Classical Heisenberg spins on the centred square lattice, with J₁, J₂′ and J₃

The infinite centred square lattice consists of the integer points (x, y), of type A where x + y is even and B where it is odd, with metric R² = x² + y². Each site has a classical unit vector S in three dimensions, and H = Σ J Sᵢ·Sⱼ, counting each pair once, with couplings labelled by symmetry class.

class | R² | example | pairs per site
1 | 1 | (0,0) to (1,0), A–B | 2
2′ | 2 | (1,0) to (0,1), B–B | 1
3 | 4 | (0,0) to (2,0), A–A | 1

Bound the ground-state energy per site, E₀, for (J₁, J₂′, J₃) = (6, 4, −3), (5, 4, 2), (−2, 1, 1) and (3, 2, 3).

Decimal bounds are rounded outwards (lower ones down, upper ones up). Gaps come from the printed bounds.

The Luttinger–Tisza method relaxes |S| = 1 on every site to ⟨|S|²⟩ = 1 on average. The energy is then a quadratic form in Fourier modes, so E₀ ≥ min λ(k), where λ is the lowest eigenvalue of Λ = ½ Σ J e^(ik·r), summed over the separations r from one sublattice to another. Here k·r = ux + vy, and the sublattices are those of (0,0) and (1,0). The nonzero upper entries are
Λ₁₁ = J₃(cos 2u + cos 2v)
Λ₁₂ = J₁(cos u + cos v)
Λ₂₂ = 2J₂′ cos u cos v

Symmetric points of the zone, with some exact eigenvalues, are:
k₁ = (0°, 0°)
k₂ = (180°, 0°): −2J₂′, 2J₃
k₃ = (90°, 90°): −2J₃, 0

For (6, 4, −3), in terms of each class's mean C = ⟨Sᵢ·Sⱼ⟩, the energy per site is E = 12C₁ + 4C₂′ − 3C₃ ≥ −19. A squared sum of the spins a, b, c, … of a cluster is never negative, and averaging it over the cluster's symmetry images constrains these means. Brackets give the classes of its pairs. Elaborate squares can do better than simple ones, but are listed only where they match the best bound from λ.
On the right triangle a (0,0), b (1,0), c (0,1) [ab, ac in class 1; bc in 2′], L₁ = ⟨|3a + 2b + 2c|²⟩ = 17 + 24C₁ + 8C₂′ ≥ 0. So E + 23/2 = (1/2)L₁ + 3(1 − C₃) ≥ 0.
In floating point, λ = −12.8924, −8, 0 at the symmetric points. The least found is −12.8924, at k₁. That is weaker than the bound so far. The eigenvector at (0°, 0°) would need |S|² = (1.50, 0.50) on the sublattices.
Lyons and Kaplan fix ⟨|S|²⟩ on each type of site, so a shift of Λ’s diagonal that sums to zero costs unit spins nothing. Adding 7/2 on A and −7/2 on B lifts the least λ to −23/2, at k₁ and k₂.
Collinear spins at azimuth k·r + φ on the site at r (one φ for each sublattice), with k = (0°, 0°), φ = (0°, 180°), all at polar angle 90° (as whenever none is given), have C = (−1, 1, 1) and E = −11. Coplanar spins with k = (0°, 180°), φ = (0°, 0°) and polar angles (0°, 138.6°) have C = (−0.75011107, 0.12533323, 1) and E ≤ −11.4999. So −23/2 ≤ E₀ ≤ −11.4999. Relative to the size of the upper bound, the gaps were 65% (bonds) and 0.00087% (squares, at the level of rounding).

For (5, 4, 2), E = 10C₁ + 4C₂′ + 2C₃ ≥ −16.
On the 5-site cluster a (0,0), b (1,0), c (0,1), d (1,1), e (2,2) [ab, ac, bd, cd in 1; ad, de in a further class 2, with R² = 2; bc in 2′; be, ce in a further class 4, with R² = 5; ae in a further class 5, with R² = 8], ⟨|a + 2b + 2c + d − e|²⟩ = 11 + 16C₁ + 8C₂′ − 8C₄ − 2C₅ ≥ 0. On a (0,0), b (1,0), c (2,0), d (0,1), e (0,2) [ab, ad, bc, de in 1; bd in 2′; ac, ae in 3; be, cd in 4; ce in 5], ⟨|2a + 2b + c + 2d + e|²⟩ = 14 + 24C₁ + 8C₂′ + 8C₃ + 8C₄ + 2C₅, so 7 + 12C₁ + 4C₂′ + 4C₃ + 4C₄ + C₅ ≥ 0. Adding these two with weights 1 and 2 cancels C₄ and C₅ and leaves L₂ = 25 + 40C₁ + 16C₂′ + 8C₃ ≥ 0. So E + 25/4 = (1/4)L₂ ≥ 0.
Here λ = −4.1980, −8, −4 at the symmetric points. The least found is −8, at k₂. That is weaker than the bound so far. The eigenvector at (180°, 0°) would need |S|² = (0, 2) on the sublattices.
Adding −7/4 on A and 7/4 on B lifts the least λ to −25/4, at k₂.
Coplanar spins with k = (0°, 75.5°), φ = (0°, 180°) have C = (−0.6251900, 0.2503800, 0.0626901) and E ≤ −5.1249. Noncoplanar spins, optimized in the 12-site cell with periods (2,2), (−2,4) (directions not listed), have C = (−0.25000698, −0.68748251, −0.49999998) and E ≤ −6.2499. So −25/4 ≤ E₀ ≤ −6.2499. The gaps were 156% (bonds) and 0.0016% (squares, at the level of rounding).

For (−2, 1, 1), E = −4C₁ + C₂′ + C₃ ≥ −6.
On the sites of L₁, L₃ = ⟨|b + c − a|²⟩ = 3 − 4C₁ + 2C₂′ ≥ 0.
On (0,0), (1,0), (2,0) [ab, bc in 1; ac in 3], L₄ = ⟨|a − b + c|²⟩ = 3 − 4C₁ + 2C₃ ≥ 0. So E + 3 = (1/2)L₃ + (1/2)L₄ ≥ 0.
Here λ = −2, −2, −2 at the symmetric points. The least found is −2.4041, at k = (53.8°, 53.8°). A grid of N steps along each reciprocal period misses at most B(2π/N)²/8, where B sums bounds on Λ's second derivatives in those phases. With B = 6, the grids N = 8, 64, 8192 (refined only where needed, in interval arithmetic) have the least λ = −2.3723, −2.4040, −2.40408, and so prove E₀ ≥ −2.84, −2.4113, −2.4041. The eigenvector there would need |S|² = (1.27, 0.73) on the sublattices.
Adding 17/50 on A and −17/50 on B lifts the least λ to −2.3434, at k = (50°, 50°). With B = 6, the grid N = 8192 has the least λ = −2.3434, and so proves E₀ ≥ −2.3435.
Coplanar spins with k = (48.2°, 48.2°), φ = (0°, 0°) have C = (0.66653, 0.44427, −0.11147) and E ≤ −2.3333. Noncoplanar spins, optimized in the 28-site cell with periods (2,2), (−6,8) (directions not listed), have C = (0.55985, 0.11972, −0.22252) and E ≤ −2.3422. So −2.3435 ≤ E₀ ≤ −2.3422. The gaps were 156% (bonds), 28% (squares), 2.6% (Luttinger–Tisza) and 0.056% (Lyons–Kaplan).

For (3, 2, 3), E = 6C₁ + 2C₂′ + 3C₃ ≥ −11.
On the square a (0,−1), b (−1,0), c (1,0), d (0,1) [ab, ac, bd, cd in 2′; ad, bc in a further class 3′, with R² = 4], ⟨|a + b + c + d|²⟩ = 4 + 8C₂′ + 4C₃′, so 1 + 2C₂′ + C₃′ ≥ 0. On a (0,0), b (1,0), c (2,0), d (0,1), e (2,1), f (1,2) [ab, ad, bc, ce in 1; bd, be, df, ef in 2′; ac in 3; bf, de in 3′; ae, af, cd, cf in 4], ⟨|3a + 3b + 3c + d + e − f|²⟩ = 30 + 48C₁ + 8C₂′ + 18C₃ − 4C₃′, so 15 + 24C₁ + 4C₂′ + 9C₃ − 2C₃′ ≥ 0. Adding these two with weights 2 and 1 cancels C₃′ and leaves L₅ = 17 + 24C₁ + 8C₂′ + 9C₃ ≥ 0. So E + 5 = (1/4)L₅ + (3/4)(1 + C₃) ≥ 0.
Here λ = −1.0828, −4, −6 at the symmetric points. The least found is −6, at k₃. That is weaker than the bound so far. The eigenvector at (90°, 90°) would need |S|² = (2, 0) on the sublattices.
Adding 1 on A and −1 on B lifts the least λ to −5, at k₂ and k₃.
Coplanar spins with k = (112°, 112°), φ = (0°, 0°) have C = (−0.3746, 0.1403, −0.7193) and E ≤ −4.1249. Noncoplanar spins with periods (2,2), (2,−2), pointing along [−1,0,0] at (0,0); [0,0,1] at (1,0), (3,0); [0,0,−1] at (0,1), (2,1); [1,0,0] at (2,0); [0,1,0] at (1,1); [0,−1,0] at (3,1), have C = (0, −1, −1) and E = −5. So E₀ = −5. The gaps were 120% (bonds) and 0 (squares).